Binary alloy on the bcc lattice, with V₁, V₂, W₁ and W₂

The infinite bcc lattice consists of the integer points (x, y, z) with all three coordinates even or all odd, with metric R² = x² + y² + z². Each site has an occupation n = 0 or 1, and H = Σ V nᵢnⱼ + Σ W nᵢnⱼnₖ, counting each pair once, with couplings labelled by symmetry class. A solute atom has n = 1, and a host atom n = 0. W₁ acts on every image of the triangle (0,0,0), (2,0,0), (1,1,1) (12 per site). W₂ acts on every image of the triangle (0,0,0), (2,2,0), (1,1,1) (12 per site).

class | R² | example | pairs per site
1 | 3 | (0,0,0) to (1,1,1) | 4
2 | 4 | (0,0,0) to (2,0,0) | 3

Bound the least energy per site E₀ at each concentration θ from 0 to 1, for (V₁, V₂, W₁, W₂) = (20, −13, 4, −4), (10, 1, 4, −2), (12, 5, −2, −1), (6, 3, 1, −1), (12, 9, −2, −3), (8, 1, −2, 1), (12, 6, −5, 4), (12, −6, 1, 2), (10, −7, −3, 3) and (5, 4, −1, 1).

With spatial averages θ = ⟨n⟩, P = ⟨nᵢnⱼ⟩ and T = ⟨nᵢnⱼnₖ⟩, the energy per site is E = 4V₁P₁ + 3V₂P₂ + 12W₁T₁ + 12W₂T₂. An inequality that holds in every state of a small cluster can be averaged over all the cluster's symmetry images. That makes it a linear constraint on these moments in any configuration, periodic or not. Below, a, b, c, … are the values on a cluster's sites, in order, and brackets give the classes of their pairs. Coexisting domains of two structures attain the chord between their points (θ, E). Kanamori's method proves a chord to be E₀ by writing E minus the chord as a sum of nonnegative terms.

For (20, −13, 4, −4), E = 80P₁ − 39P₂ + 48T₁ − 48T₂. A search of periodic cells suggests these structures, with moments (θ, P₁, P₂, T₁, T₂):
I: the pure host; (0, 0, 0, 0, 0); E = 0
II: solute atoms only where x ≡ 0 mod 2 (2-site cell, B2 order); (1/2, 0, 1/2, 0, 0); E = −39/2
III: host atoms only where x + y + z ≡ 0 mod 4 (4-site cell, D0₃ order); (3/4, 1/2, 1/2, 1/4, 1/2); E = 17/2
IV: the pure solute; (1, 1, 1, 1, 1); E = 41

On the triangle a (0,0,0), b (2,2,0), c (1,1,1) [ac, bc in class 1; abc in T₂], ⟨ac(1−b) + bc(1−a)⟩ = 2P₁ − 2T₂, so L₁ = P₁ − T₂ ≥ 0.
On the triangle a (0,0,0), b (2,0,0), c (1,1,1) [ac, bc in class 1; ab in 2; abc in T₁], ⟨a(1−b)(1−c) + b(1−a)(1−c)⟩ = 2θ − 2P₁ − 2P₂ + 2T₁, so L₂ = θ − P₁ − P₂ + T₁ ≥ 0.
Chord I–II is exact, as E + 39θ = 48L₁ + 39L₂ + 71P₁ + 9T₁ ≥ 0.
On (0,0,0), (1,1,1) [in class 1], L₃ = ⟨(1−a)(1−b)⟩ = 1 − 2θ + P₁ ≥ 0.
On the tetrahedron a (0,0,0), b (2,0,0), c (1,−1,1), d (1,1,1) [ac, ad, bc, bd in 1; ab, cd in 2], the integer N = a+b+c+d has ⟨N⟩ = 4θ and ⟨N²⟩ = 4θ + 8P₁ + 4P₂, so (N−2)(N−3) ≥ 0 gives L₄ = 3 − 8θ + 4P₁ + 2P₂ ≥ 0.
Chord II–III is exact, as E − (112θ − 151/2) = 48L₁ + 48L₂ + 62L₃ + (9/2)L₄ ≥ 0.
On (0,0,0), (2,0,0) [in class 2], L₅ = ⟨(1−a)(1−b)⟩ = 1 − 2θ + P₂ ≥ 0.
Chord III–IV is exact, as E − (130θ − 89) = 48L₁ + 48L₂ + 80L₃ + 9L₅ ≥ 0.

The formation energies E − 41θ are −40 (II) and −89/4 (III). A linear program at fixed θ also bounds E₀, starting from the range that the one-site moment leaves each term alone (Fréchet's inequalities). The table gives its bound at the θ of II and III as larger clusters are admitted, and the worst gap there, relative to the 119/4 by which II beats a random arrangement with the same θ, which has E = 41/4.

θ | 1/2 | 3/4 | gap
each term alone (Fréchet) | −87/2 | −53/4 | 81%
plus L on ≤ 3 sites | −39/2 | 17/2 | 0
plus L on ≤ 4 sites | −39/2 | 17/2 | 0

For (10, 1, 4, −2), E = 40P₁ + 3P₂ + 48T₁ − 24T₂. The candidates are:
I: θ = 0, E = 0
V: solute atoms only where x + y + z ≡ 0 mod 4 (4-site cell, D0₃ order); (1/4, 0, 0, 0, 0); E = 0
II: θ = 1/2, E = 3/2
III: θ = 3/4, E = 43/2
IV: θ = 1, E = 67

Chord I–V is exact, as E = 24L₁ + 16P₁ + 3P₂ + 48T₁ ≥ 0.
On the sites of L₄, N = a+b+c+d has ⟨N⟩ = 4θ and ⟨N²⟩ = 4θ + 8P₁ + 4P₂, so (N−1)(N−2) ≥ 0 gives L₆ = 1 − 4θ + 4P₁ + 2P₂ ≥ 0.
Chord V–II is exact, as E − (6θ − 3/2) = 24L₁ + (3/2)L₆ + 10P₁ + 48T₁ ≥ 0.
On the tetrahedron a (0,0,0), b (2,0,0), c (1,−1,1), d (1,1,1), add these lines, whose means follow the arrows:
  a + b + c + d → 4θ
  −2(ac + ad + bc + bd) → −8P₁
  −2(ab + cd) → −4P₂
  3(abc + abd + acd + bcd) → 12T₁
Over 2⁴ states the least sum is 0, so L₇ = θ − 2P₁ − P₂ + 3T₁ ≥ 0.
Chord II–III is exact, as E − (80θ − 77/2) = 24L₁ + 10L₃ + (19/2)L₄ + 16L₇ ≥ 0.
Chord III–IV is exact, as E − (182θ − 115) = 24L₁ + 48L₂ + 64L₃ + 51L₅ ≥ 0.
The formation energies E − 67θ are −67/4 (V), −32 (II) and −115/4 (III). At θ = 3/4 the linear program's bound, with Fréchet's inequalities always kept, drops from 43/2 to 31/2 without L₁. No other single L matters there.

For (12, 5, −2, −1), E = 48P₁ + 15P₂ − 24T₁ − 12T₂. The candidates are:
I: θ = 0, E = 0
V: θ = 1/4, E = 0
II: θ = 1/2, E = 15/2
IV: θ = 1, E = 27

On (0,0,0), (2,0,0), (1,1,1) [ac, bc in class 1; abc in T₁], ⟨ac(1−b) + bc(1−a)⟩ = 2P₁ − 2T₁, so L₈ = P₁ − T₁ ≥ 0.
Chord I–V is exact, as E = 12L₁ + 24L₈ + 12P₁ + 15P₂ ≥ 0.
On the sites of L₇, add:
  −4(a + b + c + d) → −16θ
  4(ac + ad + bc + bd) → 16P₁
  4(ab + cd) → 8P₂
  −3(abc + abd + acd + bcd) → −12T₁
Over 2⁴ states the least sum is −4, so L₉ = 1 − 4θ + 4P₁ + 2P₂ − 3T₁ ≥ 0.
Chord V–II is exact, as E − (30θ − 15/2) = 12L₁ + (3/2)L₈ + (15/2)L₉ + (9/2)P₁ ≥ 0.
Chord II–IV is exact, as E − (39θ − 12) = 12L₁ + (9/2)L₃ + (3/2)L₈ + (15/2)L₉ ≥ 0.
The formation energies E − 27θ are −27/4 (V) and −6 (II). At θ = 1/2 the linear program's bound drops from 15/2 to 3/2 without L₁ and 3 without L₉. No other single L matters there.

For (6, 3, 1, −1), E = 24P₁ + 9P₂ + 12T₁ − 12T₂. The candidates are:
I: θ = 0, E = 0
V: θ = 1/4, E = 0
VI: solute atoms only where x + y + z ≡ 0, 1 mod 4 (4-site cell, B32 order); (1/2, 1/4, 0, 0, 1/4); E = 3
III: θ = 3/4, E = 27/2
IV: θ = 1, E = 33

Chord I–V is exact, as E = 12L₁ + 12P₁ + 9P₂ + 12T₁ ≥ 0.
Chord V–VI is exact, as E − (12θ − 3) = 12L₁ + 3L₆ + 3P₂ + 12T₁ ≥ 0.
Chord VI–III is exact, as E − (42θ − 18) = 12L₁ + 5L₄ + 3L₅ + 4L₇ ≥ 0.
Chord III–IV is exact, as E − (78θ − 45) = 12L₁ + 12L₂ + 24L₃ + 21L₅ ≥ 0.
The formation energies E − 33θ are −33/4 (V), −27/2 (VI) and −45/4 (III). At θ = 1/2 the linear program's bound drops from 3 to −3/2 without L₁. No other single L matters there.

For (12, 9, −2, −3), E = 48P₁ + 27P₂ − 24T₁ − 36T₂. The candidates are:
I: θ = 0, E = 0
V: θ = 1/4, E = 0
VI: θ = 1/2, E = 3
IV: θ = 1, E = 15

On (0,0,0), (2,0,0), (1,1,1) [ab in class 2; abc in T₁], L₁₀ = ⟨ab(1−c)⟩ = P₂ − T₁ ≥ 0.
Chord I–V is exact, as E = 36L₁ + 12L₈ + 12L₁₀ + 15P₂ ≥ 0.
Chord V–VI is exact, as E − (12θ − 3) = 36L₁ + 2L₆ + L₉ + 21L₁₀ ≥ 0.
Chord VI–IV is exact, as E − (24θ − 9) = 36L₁ + 6L₅ + 3L₉ + 15L₁₀ ≥ 0.
The formation energies E − 15θ are −15/4 (V) and −9/2 (VI). At θ = 1/2 the linear program's bound drops from 3 to −6 without L₁, 5/2 without L₉ and −2 without L₁₀. No other single L matters there.

For (8, 1, −2, 1), E = 32P₁ + 3P₂ − 24T₁ + 12T₂. The candidates are:
I: θ = 0, E = 0
V: θ = 1/4, E = 0
II: θ = 1/2, E = 3/2
VII: host atoms only where z ≡ 0 mod 3 (3-site cell, C11b order); (2/3, 1/3, 5/9, 2/9, 1/9); E = 25/3
IV: θ = 1, E = 23

Chord I–V is exact, as E = 24L₈ + 8P₁ + 3P₂ + 12T₂ ≥ 0.
Chord V–II is exact, as E − (6θ − 3/2) = (3/2)L₆ + 24L₈ + 2P₁ + 12T₂ ≥ 0.
On the sites of L₂, L₁₁ = ⟨(1−a)(1−b)(1−c)⟩ = 1 − 3θ + 2P₁ + P₂ − T₁ ≥ 0.
On the tetrahedron a (0,0,0), b (2,0,0), c (0,2,0), d (1,1,1) [ad in class 1; abd, acd in T₁; bcd in T₂], L₁₂ = ⟨ad(1−b)(1−c) + bcd(1−a)⟩ = P₁ − 2T₁ + T₂ ≥ 0.
On the rhombus a (1,−1,−1), b (0,0,0), c (2,0,0), d (1,1,1) [ab, ac, bd, cd in 1; bc in 2; abc, bcd in T₁; abd, acd in T₂], ⟨2abcd + b(1−a)(1−c)(1−d) + c(1−a)(1−b)(1−d)⟩ = 2θ − 4P₁ − 2P₂ + 4T₁ + 2T₂, so L₁₃ = θ − 2P₁ − P₂ + 2T₁ + T₂ ≥ 0.
Chord II–VII is exact, as E − (41θ − 19) = 15L₃ + 4L₁₁ + 11L₁₂ + L₁₃ ≥ 0.
On a (0,0,0), b (2,0,0), c (0,2,0), d (1,1,1), e (0,0,2), add:
  d → θ
  2ad − (bd + cd + de) → −P₁
  −(abd + acd + ade) → −3T₁
  bcd + bde + cde → 3T₂
Over 2⁵ states the least sum is 0, so L₁₄ = θ − P₁ − 3T₁ + 3T₂ ≥ 0.
Chord VII–IV is exact, as E − (44θ − 21) = 18L₃ + 3L₁₁ + 9L₁₂ + L₁₄ ≥ 0.
The formation energies E − 23θ are −23/4 (V), −10 (II) and −7 (VII).

For (12, 6, −5, 4), E = 48P₁ + 18P₂ − 60T₁ + 48T₂. The candidates are:
I: θ = 0, E = 0
V: θ = 1/4, E = 0
II: θ = 1/2, E = 9
VII: θ = 2/3, E = 18
VIII: host atoms only where 2x + z ≡ 0 mod 5 (5-site cell, space group I4/m); (4/5, 3/5, 2/3, 7/15, 2/5); E = 32
IV: θ = 1, E = 54

Chord I–V is exact, as E = 48L₈ + 12L₁₀ + 6P₂ + 48T₂ ≥ 0.
On the sites of L₁₄, add:
  ad → P₁
  −(abd + acd + ade) → −3T₁
  bcd + bde + cde → 3T₂
Over 2⁵ states the least sum is 0, so L₁₅ = P₁ − 3T₁ + 3T₂ ≥ 0.
Chord V–II is exact, as E − (36θ − 9) = (3/2)L₈ + 9L₉ + (21/2)L₁₅ + (33/2)T₂ ≥ 0.
On a (1,1,−1), b (0,0,0), c (2,0,0), d (0,2,0), e (1,1,1), add:
  −2(c + d) − 3(a + e) − 4b → −14θ
  4(ab + be) + ac + ad + ce + de → 12P₁
  2(ae + bc + bd) → 6P₂
  −2(abc + abd + abe + bce + bde) → −10T₁
  acd + cde → 2T₂
Over 2⁵ states the least sum is −4, so L₁₆ = 2 − 7θ + 6P₁ + 3P₂ − 5T₁ + T₂ ≥ 0.
Chord II–VII is exact, as E − (54θ − 18) = 6L₁₁ + 6L₁₃ + 12L₁₅ + 6L₁₆ ≥ 0.
On the centred tetrahedron a (0,0,0), b (2,2,0), c (1,1,1), d (2,0,2), e (0,2,2), add:
  3c → 3θ
  −2(ac + bc + cd + ce) → −8P₁
  abc + acd + ace + bcd + bce + cde → 6T₂
Over 2⁵ states the least sum is 0, so L₁₇ = 3θ − 8P₁ + 6T₂ ≥ 0.
Chord VII–VIII is exact, as E − (105θ − 52) = 34L₃ + 18L₁₁ + 14L₁₄ + L₁₇ ≥ 0.
On the sites of L₁, L₁₈ = ⟨c(1−a)(1−b)⟩ = θ − 2P₁ + T₂ ≥ 0.
Chord VIII–IV is exact, as E − (110θ − 56) = 38L₃ + 18L₁₁ + 14L₁₄ + 6L₁₈ ≥ 0.
The formation energies E − 54θ are −27/2 (V), −18 (II), −18 (VII) and −56/5 (VIII).

For (12, −6, 1, 2), E = 48P₁ − 18P₂ + 12T₁ + 24T₂. The candidates are:
I: θ = 0, E = 0
II: θ = 1/2, E = −9
VII: θ = 2/3, E = 34/3
VIII: θ = 4/5, E = 32
IV: θ = 1, E = 66

Chord I–II is exact, as E + 18θ = 18L₂ + 6L₈ + 60P₁ + 24T₂ ≥ 0.
Chord II–VII is exact, as E − (122θ − 70) = 4L₂ + 70L₃ + 10L₁₂ + 14L₁₃ ≥ 0.
Chord VII–VIII is exact, as E − (155θ − 92) = 18L₂ + 92L₃ + 2L₁₄ + 3L₁₇ ≥ 0.
Chord VIII–IV is exact, as E − (170θ − 104) = 18L₂ + 104L₃ + 2L₁₄ + 18L₁₈ ≥ 0.
The formation energies E − 66θ are −42 (II), −98/3 (VII) and −104/5 (VIII).

For (10, −7, −3, 3), E = 40P₁ − 21P₂ − 36T₁ + 36T₂. The candidates are:
I: θ = 0, E = 0
II: θ = 1/2, E = −21/2
VII: θ = 2/3, E = −7/3
IV: θ = 1, E = 19

Chord I–II is exact, as E + 21θ = 21L₂ + 57L₈ + 4P₁ + 36T₂ ≥ 0.
Chord II–VII is exact, as E − (49θ − 35) = 21L₂ + 35L₃ + 21L₁₂ + 5L₁₅ ≥ 0.
Chord VII–IV is exact, as E − (64θ − 45) = 21L₂ + 45L₃ + 21L₁₂ + 5L₁₄ ≥ 0.
The formation energies E − 19θ are −20 (II) and −15 (VII).

For (5, 4, −1, 1), E = 20P₁ + 12P₂ − 12T₁ + 12T₂. The candidates are:
I: θ = 0, E = 0
V: θ = 1/4, E = 0
IX: solute atoms only where x + y + z ≡ 0 mod 3 (3-site cell, space group P-3m1); (1/3, 1/12, 0, 0, 0); E = 5/3
II: θ = 1/2, E = 6
VII: θ = 2/3, E = 12
VIII: θ = 4/5, E = 96/5
IV: θ = 1, E = 32

Chord I–V is exact, as E = 12L₈ + 8P₁ + 12P₂ + 12T₂ ≥ 0.
Chord V–IX is exact, as E − (20θ − 5) = (5/3)L₆ + (10/3)L₉ + 2L₁₀ + 12T₂ ≥ 0.
On the octahedron a (1,1,−1), b (0,0,0), c (2,0,0), d (0,2,0), e (2,2,0), f (1,1,1), add:
  a + f → 2θ
  −(ab + ac + ad + ae + bf + cf + df + ef) → −8P₁
  −2af → −2P₂
  2(abf + acf + adf + aef) + abc + abd + ace + ade + bcf + bdf + cef + def → 16T₁
  abe + acd + bef + cdf → 4T₂
Over 2⁶ states the least sum is 0, so L₁₉ = θ − 4P₁ − P₂ + 8T₁ + 2T₂ ≥ 0.
On the sites of L₁₉, add:
  −4(b + c + d + e) − 7(a + f) → −30θ
  3(ab + ac + ad + ae + bf + cf + df + ef) → 24P₁
  6af + 2(bc + bd + ce + de) → 14P₂
  −(abc + abd + ace + ade + bcf + bdf + cef + def) − 2(abf + acf + adf + aef) → −16T₁
  abe + acd + bef + cdf → 4T₂
Over 2⁶ states the least sum is −8, so L₂₀ = 4 − 15θ + 12P₁ + 7P₂ − 8T₁ + 2T₂ ≥ 0.
Chord IX–II is exact, as E − (26θ − 7) = (1/4)L₁₉ + (7/4)L₂₀ + 8T₂ ≥ 0.
On a (1,1,−1), b (0,0,0), c (2,0,0), d (0,2,0), e (1,−1,1), f (−1,1,1), g (1,1,1), k (0,0,2), add:
  −4(a + c + d + e + f + k) − 9(b + g) → −42θ
  8bg + 2(ab + ac + ad + be + bf + ce + cg + df + dg + ek + fk + gk) → 32P₁
  3(ag + bc + bd + bk + eg + fg) → 18P₂
  −(abc + abd + acg + adg + bce + bdf + bek + bfk + ceg + dfg + egk + fgk) − 2(abg + bcg + bdg + beg + bfg + bgk) → −24T₁
  abe + abf + bef + cdg + cgk + dgk → 6T₂
Over 2⁸ states the least sum is −12, so L₂₁ = 6 − 21θ + 16P₁ + 9P₂ − 12T₁ + 3T₂ ≥ 0.
Chord II–VII is exact, as E − (36θ − 12) = 6L₁₃ + 2L₂₁ ≥ 0.
Chord VII–VIII is exact, as E − (54θ − 24) = 12L₃ + 12L₁₁ + 2L₁₇ ≥ 0.
Chord VIII–IV is exact, as E − (64θ − 32) = 20L₃ + 12L₁₁ + 12L₁₈ ≥ 0.
The formation energies E − 32θ are −8 (V), −9 (IX), −10 (II), −28/3 (VII) and −32/5 (VIII).

The searches whose results were kept took 3 s.